Closed walks for free fermions on an infinite decorated chain of four sites per cell

Each site has one fermion mode, and the number of particles is free. H is the sum of h over all shifts of the site numbers by multiples of 4. Enclose the ground-state energy per cell, e₀, for
  (a) h = (c₁†c₃ − c₁†c₆ − c₂†c₄ − c₂†c₇ − c₃†c₄ + h.c.)
  (b) h = (−c₁†c₃ − 2c₁†c₆ − 2c₂†c₄ − 2c₂†c₇ − 2c₃†c₄ + h.c.)
  (c) h = (−2c₁†c₃ − 2c₁†c₆ − 3c₂†c₄ − 3c₂†c₇ − 3c₃†c₄ + h.c.)
  (d) h = (−c₁†c₃ − c₁†c₆ − c₂†c₄ − c₂†c₇ − c₃†c₄ + h.c.) − c₁†c₁ − c₂†c₂ + c₃†c₃ + c₄†c₄

Bounds, including intermediate ones, are rounded outwards (lower ones down, upper ones up). Percentages come from the rounded numbers as printed.

(a) Let T be the one-particle matrix, with traces per cell. Filling its negative levels gives e₀ = (tr T − S)/2, with S = tr |T|. S is bounded through the traces of powers of T, which are sums over closed walks. Here tr T = 0. Applied to each site's unit vector, T, T² and T³ give the nonzero amplitudes (with × marking repeats)
  site 1: {−1, 1}, {−1 ×2, 1 ×2, 2}, {−4, −1 ×2, 1 ×4, 4}
  site 2: {−1 ×3}, {−1 ×2, 1 ×2, 3}, {−5, −4 ×2, −1 ×2, 1 ×4}
  site 3: {−1 ×2, 1}, {−1, 1 ×3, 3}, {−5, −4, −1 ×3, 1 ×3, 4}
  site 4: {−1 ×2}, {−1, 1 ×3, 2}, {−4 ×2, −1 ×3, 1 ×3}
Their squared norms add up to tr T² = 2 + 3 + 3 + 2 = 10, tr T⁴ = 8 + 13 + 13 + 8 = 42 and tr T⁶ = 38 + 63 + 63 + 38 = 202. By Hölder's inequality, √((tr T²)³/tr T⁴) ≤ S ≤ √(n tr T²) for n sites. That is √(10³/42) ≤ S ≤ √(4·10), or 4.8795 ≤ S ≤ 6.3246.

By the rows' sums of absolute values, every level has a size x between 0 and 3. Sum over the levels a polynomial that is nonnegative there, and whose only odd power is x:
  (2x − 3)²(3 − x)(x + 6) = −4x⁴ + 99x² − 243x + 162, so S ≤ (−4·42 + 99·10 + 162·4)/243 = 490/81 ≤ 6.0494
  (x² − 3x + 2)²(x² + 6x + 11) = x⁶ − 12x⁴ + 75x² − 108x + 44, so S ≤ (202 − 12·42 + 75·10 + 44·4)/108 = 52/9 ≤ 5.7778
  x(x − 2)²(3 − x)(7x² + 49x + 100) = −7x⁶ + 131x⁴ − 1012x² + 1200x, so S ≥ (7·202 − 131·42 + 1012·10)/1200 = 377/75 ≥ 5.0266
Finally, e₀ = −S/2.

Hence −2.8889 ≤ e₀ ≤ −2.5133, a gap of 15% of the upper bound's depth below the spectrum's mean (at 0). A grid of wavevectors gives −2.781 (uncertified).

(b) Here tr T = 0. Applied to each site's unit vector, T, T² and T³ give the nonzero amplitudes
  site 1: {−2, −1}, {2 ×2, 4 ×2, 5}, {−26, −13, −8 ×2, −4 ×4}
  site 2: {−2 ×3}, {2 ×2, 4 ×2, 12}, {−34, −32, −26, −8 ×2, −4 ×4}
  site 3: {−2 ×2, −1}, {2, 4 ×3, 9}, {−34, −26, −13, −8 ×3, −4 ×3}
  site 4: {−2 ×2}, {2, 4 ×3, 8}, {−32, −26, −8 ×3, −4 ×3}
So tr T² = 5 + 12 + 9 + 8 = 34, tr T⁴ = 65 + 184 + 133 + 116 = 498 and tr T⁶ = 1037 + 3048 + 2241 + 1940 = 8266. By Hölder's inequality, √(34³/498) ≤ S ≤ √(4·34), or 8.8839 ≤ S ≤ 11.6620.

Now x ≤ 6:
  (2x − 5)²(6 − x)(x + 11) = −4x⁴ + 339x² − 1445x + 1650, so S ≤ (−4·498 + 339·34 + 1650·4)/1445 ≤ 11.1654
  (x² − 6x + 7)²(x² + 12x + 43) = x⁶ − 51x⁴ + 1191x² − 3024x + 2107, so S ≤ (8266 − 51·498 + 1191·34 + 2107·4)/3024 ≤ 10.5126
Finally, e₀ = −S/2.

Hence −5.2563 ≤ e₀ ≤ −4.4419, a gap of 18% of the upper bound's depth below the spectrum's mean (at 0). A grid of wavevectors gives −5.096.

(c) Here tr T = 0. Applied to each site's unit vector, T, T² and T³ give the nonzero amplitudes
  site 1: {−2 ×2}, {6 ×4, 8}, {−52 ×2, −18 ×4, −12 ×2}
  site 2 (and 3, in another order): {−3 ×2, −2}, {4, 6, 9 ×2, 22}, {−105, −93, −52, −27 ×2, −18, −12 ×3}
  site 4: {−3 ×2}, {6 ×2, 9 ×2, 18}, {−93 ×2, −27 ×2, −18 ×2, −12 ×2}
So tr T² = 8 + 2·22 + 18 = 70, tr T⁴ = 208 + 2·698 + 558 = 2162 and tr T⁶ = 6992 + 2·24592 + 19692 = 75868. By Hölder's inequality, √(70³/2162) ≤ S ≤ √(4·70), or 12.5956 ≤ S ≤ 16.7333.

Now x ≤ 8:
  (2x − 7)²(8 − x)(x + 15) = −4x⁴ + 627x² − 3703x + 5880, so S ≤ (−4·2162 + 627·70 + 5880·4)/3703 ≤ 15.8688
  (x² − 8x + 12)²(x² + 16x + 76) = x⁶ − 92x⁴ + 3760x² − 12288x + 10944, so S ≤ (75868 − 92·2162 + 3760·70 + 10944·4)/12288 ≤ 14.9691
Finally, e₀ = −S/2.

Hence −7.4846 ≤ e₀ ≤ −6.2978, a gap of 19% of the upper bound's depth below the spectrum's mean (at 0). A grid of wavevectors gives −7.214.

(d) Here tr T = 0. Applied to each site's unit vector, T, T² and T³ give the nonzero amplitudes
  site 1: {−1 ×3}, {1 ×4, 2, 3}, {−7, −5 ×2, −1 ×9, 1}
  site 2: {−1 ×4}, {1 ×4, 2, 4}, {−7, −6 ×2, −5, −1 ×8, 1 ×2}
  site 3: {−1 ×3, 1}, {−2, 1 ×4, 4}, {−7, −6, −5, −1 ×8, 1 ×2, 6}
  site 4: {−1 ×2, 1}, {−2, 1 ×4, 3}, {−7, −5, −1 ×7, 1 ×3, 5}
So tr T² = 3 + 4 + 4 + 3 = 14, tr T⁴ = 17 + 24 + 24 + 17 = 82 and tr T⁶ = 109 + 156 + 156 + 109 = 530. By Hölder's inequality, √(14³/82) ≤ S ≤ √(4·14), or 5.7847 ≤ S ≤ 7.4834.

Now x ≤ 4:
  (2x − 3)²(4 − x)(x + 7) = −4x⁴ + 139x² − 363x + 252, so S ≤ (−4·82 + 139·14 + 252·4)/363 = 2626/363 ≤ 7.2342
  (2x² − 7x + 5)²(4x² + 28x + 59) = 16x⁶ − 272x⁴ + 2211x² − 3430x + 1475, so S ≤ (16·530 − 272·82 + 2211·14 + 1475·4)/3430 = 47/7 ≤ 6.7143
  x(2x − 5)²(4 − x)(36x² + 324x + 845) = −144x⁶ + 4504x⁴ − 56325x² + 84500x, so S ≥ (144·530 − 4504·82 + 56325·14)/84500 ≥ 5.8644
Finally, e₀ = −S/2.

Hence −3.3572 ≤ e₀ ≤ −2.9322, a gap of 14% of the upper bound's depth below the spectrum's mean (at 0). A grid of wavevectors gives −3.313.